A moment bootstrap for the t–J model on the dimerized chain at n = 2/3

Spin-½ electrons move on an infinite one-dimensional lattice with sites A and B in each cell, and the operators c are projected so that no site is doubly occupied. Each cell's bonds, with the far end's cell offset in brackets, are of two types:
  α (strong): A–B, with t = 1, J = 1
  β (weak): B–A(1), with t = 0.5, J = 0.25
Each site has two bonds.

  H = Σ_bonds [−t T_ij + J(S_i·S_j − (1/4) n_i n_j)],

with T_ij = Σ_σ (c†_iσ c_jσ + h.c.), n_i = n_i↑ + n_i↓ and S_i the spin at i. There are n = 2/3 electrons per site, or 4/3 per cell, and e is the ground-state energy per site. Which families of operators raise the lower bound on e most?

Bounds on e are rounded outwards (lower ones down, upper ones up). Gaps and percentages come from the rounded bounds.

For any operators O_a, the matrix ⟨O_a† O_b⟩ is positive semidefinite. The expectation values (moments) of a ground state averaged over the symmetries of H obey this. So the least energy of all symmetric moments that do, and that have the given density, is a lower bound, which a sum of squares certifies. Sites are named by position, so B1 is site B of cell 1. The equation of motion
  [c↑(A1), H] = −0.5 c↑(B0) − c↑(B1) − 0.0625 n(B0) c↑(A1) + 0.125(S(B0)·σ c(A1))↑ + 0.25 n(A1) c↑(B0) − 0.5(S(A1)·σ c(B0))↑ − 0.25 n(B1) c↑(A1) + 0.5(S(B1)·σ c(A1))↑ + 0.5 n(A1) c↑(B1) − (S(A1)·σ c(B1))↑
suggests which O to try, with σ the Pauli matrices.

Positive density matrices on single bonds, kept throughout, give e ≥ −0.70834. At that optimum the amplitudes g = ⟨c†_i↑ c_j↑⟩ around a site have Σg² = 2 × 0.167² ≈ 0.056, within Pauli's limit ⟨n↑⟩(1 − ⟨n↑⟩) = 0.333 × 0.667 ≈ 0.222. Operators are taken from windows: those of radius 0 to 7, counted in bonds, around the sites A0 B0 A1 hold 3, 5, 7, 9, 11, 13, 15 and 17 sites. Taking as O every c_i and c†_i in the largest window gains nothing at this precision. That optimum has Σg² = 2 × 0.167² ≈ 0.056. The site is empty, spin up or spin down with probabilities 0.333, 0.3335 and 0.3335, and Cauchy–Schwarz limits Σg² to 0.333 × 0.3335 ≈ 0.111.

Upper bounds come from trial states. Uncorrelated sites, filled at random, have energy −5/72. A Fermi sea with one fixed spin direction on each site in a tripled cell (a net spin of 0.17 per site, densities that differ by up to 0.53 on equivalent sites) gives e ≤ −0.45227. Matrix-product states of bond dimension 16, 40 and 100 give e ≤ −0.60139, −0.60228 and −0.60247. A gap is the distance from a lower bound to −0.60247, relative to the energy −5/72 + 0.60247 ≈ 0.53303 gained over the uncorrelated sites.

Each round now tries every remaining family and keeps the best. One-site operators fill the window of radius 7, and the others that of radius 6, which has 14 bonds. Here a pair i, j is a bond; a triple i, j, k is any three connected sites; l is two bonds from i; ñ_i = n_i − 2/3. Adjoints and all spin components are included. The 5-site ρ is the density matrix of the sites A0 B0 A1 B1 A2. A ground state also has ⟨[H, O]⟩ = 0, which is tried for number-conserving O of low degree whose equation needs no new moments. Trials above a size limit were skipped. Each entry is the rise of the rounded lower bound, in percent of the distance 0.10587 from −0.70834 to the upper bound, and 0 stands for anything under 0.05.
family | new moments at first | round 1 | round 2 | round 3 | round 4 | round 5 | round 6
{n_i, S_i, c†_i c_j} | 174 | 42.5 | 6.1 | 1.5 | 0.7 | 0.2 | kept
c_i c_j | 38 | 0 | 0.2 | 0 | 0 | 0 | 0
ñ_i c_j | 117 | 0 | 4.6 | 2.1 | 0.8 | not tried | not tried
S_i c_j | 178 | 74.8 | 7.6 | kept | kept | kept | kept
ñ_i ñ_j | 20 | 0 | 0 | 0 | 0 | 0 | 0
ñ_i ñ_j c_k | 216 | 0 | 1.7 | 2.9 | 1.6 | kept | kept
c†_i c_l | 71 | 0 | 0 | 0 | 0 | 0 | not tried
c_i c_l | 38 | 0 | 0 | 0 | 0 | 0 | 0
S_i c_l | 170 | 0 | 2.6 | 3.0 | kept | kept | kept
S_i S_l | 55 | 0 | 0 | 0 | 0 | 0 | not tried
5-site ρ | 511 | 80.3 | kept | kept | kept | kept | kept
⟨[H, O]⟩ = 0 | 0 | no equations | 0 | 1.1 | 0.2 | 0.1 | 0.1
Once 5-site ρ is in, the gain from ñ_i c_j grows from 0% to 4.6%. Once 5-site ρ is in, the gain from S_i c_l grows from 0% to 2.6%. Most of what S_i c_j offered in round 1 is also supplied by 5-site ρ. Most of what {n_i, S_i, c†_i c_j} offered in round 1 is also supplied by 5-site ρ.

In the ladder each row adds to those above it. The last columns are some uncertified means at one optimum. Sums and limits use their unrounded values.
added | moments | largest matrix | seconds for this solve alone | lower bound | gap | T_ij on α | S_i·S_j on α | n_i n_j on α | T_ij on β | S_i·S_j on β | Σg² | its Cauchy–Schwarz limit
bonds only | 7 | 2 | <0.1 | −0.70834 | 20% | 0.667 | −0.250 | 0.333 | 0.667 | −0.250 | 0.056 | 0.111
c_i | 29 | 17 | <0.1 | −0.70834 | 20% | 0.667 | −0.250 | 0.333 | 0.667 | −0.250 | 0.056 | 0.111
5-site ρ | 540 | 30 | 0.5 | −0.62332 | 3.9% | 0.603 | −0.239 | 0.360 | 0.508 | −0.146 | 0.039 | 0.111
S_i c_j | 684 | 45 | 0.8 | −0.61530 | 2.4% | 0.616 | −0.229 | 0.349 | 0.480 | −0.139 | 0.038 | 0.111
S_i c_l | 988 | 71 | 2 | −0.61209 | 1.8% | 0.611 | −0.230 | 0.354 | 0.477 | −0.130 | 0.038 | 0.111
ñ_i ñ_j c_k | 1399 | 110 | 3 | −0.61043 | 1.5% | 0.607 | −0.234 | 0.356 | 0.469 | −0.132 | 0.037 | 0.111
{n_i, S_i, c†_i c_j} | 1539 | 110 | 4 | −0.61026 | 1.5% | 0.607 | −0.235 | 0.357 | 0.466 | −0.131 | 0.037 | 0.111
⟨[H, O]⟩ = 0 | 1539 | 110 | 5 | −0.61012 | 1.4% | 0.605 | −0.238 | 0.358 | 0.464 | −0.127 | 0.036 | 0.111

From the bound −0.61012 after round 6, leaving out 5-site ρ costs 0.00881; c_i costs 0.00552; S_i c_j costs 0.00492; S_i c_l costs 0.00118; ñ_i ñ_j c_k costs 0.00103; {n_i, S_i, c†_i c_j} costs 0.00024; ⟨[H, O]⟩ = 0 costs 0.00014.

The gap 0.00765 of the best bound splits among the terms of H by the difference of their uncertified means:
term | coefficient per site | mean in the bound | in the best trial state | part of the gap
T_ij on α bonds | −0.5 | 0.60486 | 0.59883 | 0.00302
S_i·S_j on α bonds | 0.5 | −0.23770 | −0.24012 | −0.00121
n_i n_j on α bonds | −0.125 | 0.35797 | 0.36183 | −0.00048
T_ij on β bonds | −0.25 | 0.46425 | 0.44493 | 0.00483
S_i·S_j on β bonds | 0.125 | −0.12721 | −0.11321 | 0.00175
n_i n_j on β bonds | −1/32 | 0.38801 | 0.39654 | −0.00027
These approximate parts add up to 0.00764.

Result: −0.61012 ≤ e ≤ −0.60247, a gap of 1.4%. The best mean-field energy found, −0.45227, is too high by 0.15020 to 0.15785.